A ground-state mean from energy bounds: the XY model on an infinite two-leg ladder

Each site has a spin ½ with Pauli matrices X, Y, Z, and a string is a product of these. H is the sum of h over all shifts of the site numbers by multiples of 2. Its ground-state energy is e₀ for each copy of h. Enclose ⟨O⟩ in any ground state that those shifts leave unchanged, for
  (a) h = 2X₁X₂ + 3X₁X₃ + 3X₂X₄ + Y₁Y₂ + Y₁Y₃ + Y₂Y₄
    O = −Y₁Y₂ − Y₁Y₃ − Y₂Y₄
  (b) h = X₁X₂ + X₁X₃ + X₂X₄ + 3Y₁Y₂ + 3Y₁Y₃ + 3Y₂Y₄
    O = −X₁X₂ − X₁X₃ − X₂X₄

Bounds are rounded outwards (lower ones down, upper ones up). Percentages come from the rounded numbers as printed.

(a) For an upper bound, take the uniform mixture with X₁X₂ = X₁X₃ = −1, repeated every two sites. Only products of the fixed strings have nonzero means, so ⟨X₂X₄⟩ = −1, ⟨Y₁Y₂⟩ = ⟨Y₁Y₃⟩ = ⟨Y₂Y₄⟩ = 0. This gives ⟨h⟩ = 2·(−1) + 3·(−1) + 3·(−1) = −8.

From here on, consider only states that H's shifts leave unchanged, so that a string and its shifts have the same mean. If K = h + λO has ⟨K⟩ ≥ L in every such state, then in a ground state λ⟨O⟩ is at least L minus the trial energy.

For λ = 1, K = 2X₁X₂ + 3X₁X₃ + 3X₂X₄. On any set of mutually anticommuting strings P, Σ⟨P⟩² ≤ 1, because the operator Σ⟨P⟩P has the mean Σ⟨P⟩² and squares to that same number. These inequalities can be added with weights. The weighted sets
  2 × {X₁X₂}
  3 × {X₁X₃}
  3 × {X₂X₄}
add up to 2⟨X₁X₂⟩² + 3⟨X₁X₃⟩² + 3⟨X₂X₄⟩² ≤ 8. By Cauchy–Schwarz, with each squared coupling divided by its coefficient in that sum,
  ⟨K⟩² ≤ 8·(4/2 + 9/3 + 9/3) = 64,
so ⟨O⟩ ≥ (−√64 + 8) ≥ 0.000.

For λ = −3/2, K = 2X₁X₂ + 3X₁X₃ + 3X₂X₄ + (5/2)Y₁Y₂ + (5/2)Y₁Y₃ + (5/2)Y₂Y₄. The weighted sets
  6 × {X₁X₃, Y₁Y₂}
  5 × {X₁X₂, Y₁Y₃}
  1 × {X₂X₄, Y₁Y₂}
  2 × {Y₁Y₃, X₃X₅}
  7 × {Y₂Y₄, X₄X₆}
add up to 5⟨X₁X₂⟩² + 8⟨X₁X₃⟩² + 8⟨X₂X₄⟩² + 7⟨Y₁Y₂⟩² + 7⟨Y₁Y₃⟩² + 7⟨Y₂Y₄⟩² ≤ 21. By Cauchy–Schwarz,
  ⟨K⟩² ≤ 21·(4/5 + 9/8 + 9/8 + (25/4)/7 + (25/4)/7 + (25/4)/7) = 1203/10,
so ⟨O⟩ ≤ (√(1203/10) − 8)/(3/2) ≤ 1.979.

Hence 0.000 ≤ ⟨O⟩ ≤ 1.979, which is 33% of [−3, 3]. Numerically (uncertified, on a ring of 12 sites) ⟨O⟩ ≈ 0.297.

(b) For an upper bound, take the uniform mixture with Y₁Y₂ = Y₁Y₃ = −1, repeated every two sites. Then ⟨X₁X₂⟩ = ⟨X₁X₃⟩ = ⟨X₂X₄⟩ = 0, ⟨Y₂Y₄⟩ = −1. This gives ⟨h⟩ = 3·(−1) + 3·(−1) + 3·(−1) = −9.

For λ = 1, K = 3Y₁Y₂ + 3Y₁Y₃ + 3Y₂Y₄. The weighted sets
  1 × {Y₁Y₂}
  1 × {Y₁Y₃}
  1 × {Y₂Y₄}
add up to ⟨Y₁Y₂⟩² + ⟨Y₁Y₃⟩² + ⟨Y₂Y₄⟩² ≤ 3. By Cauchy–Schwarz,
  ⟨K⟩² ≤ 3·(9 + 9 + 9) = 81,
so ⟨O⟩ ≥ (−√81 + 9) ≥ 0.000.

For λ = −3/2, K = (5/2)X₁X₂ + (5/2)X₁X₃ + (5/2)X₂X₄ + 3Y₁Y₂ + 3Y₁Y₃ + 3Y₂Y₄. The weighted sets
  1 × {X₁X₃, Y₁Y₂}
  1 × {X₁X₂, Y₁Y₃}
  1 × {Y₂Y₄, X₄X₆}
add up to ⟨X₁X₂⟩² + ⟨X₁X₃⟩² + ⟨X₂X₄⟩² + ⟨Y₁Y₂⟩² + ⟨Y₁Y₃⟩² + ⟨Y₂Y₄⟩² ≤ 3. By Cauchy–Schwarz,
  ⟨K⟩² ≤ 3·((25/4)/1 + (25/4)/1 + (25/4)/1 + 9 + 9 + 9) = 549/4,
so ⟨O⟩ ≤ (√(549/4) − 9)/(3/2) ≤ 1.811.

Hence 0.000 ≤ ⟨O⟩ ≤ 1.811, which is 30% of [−3, 3]. Numerically ⟨O⟩ ≈ 0.260.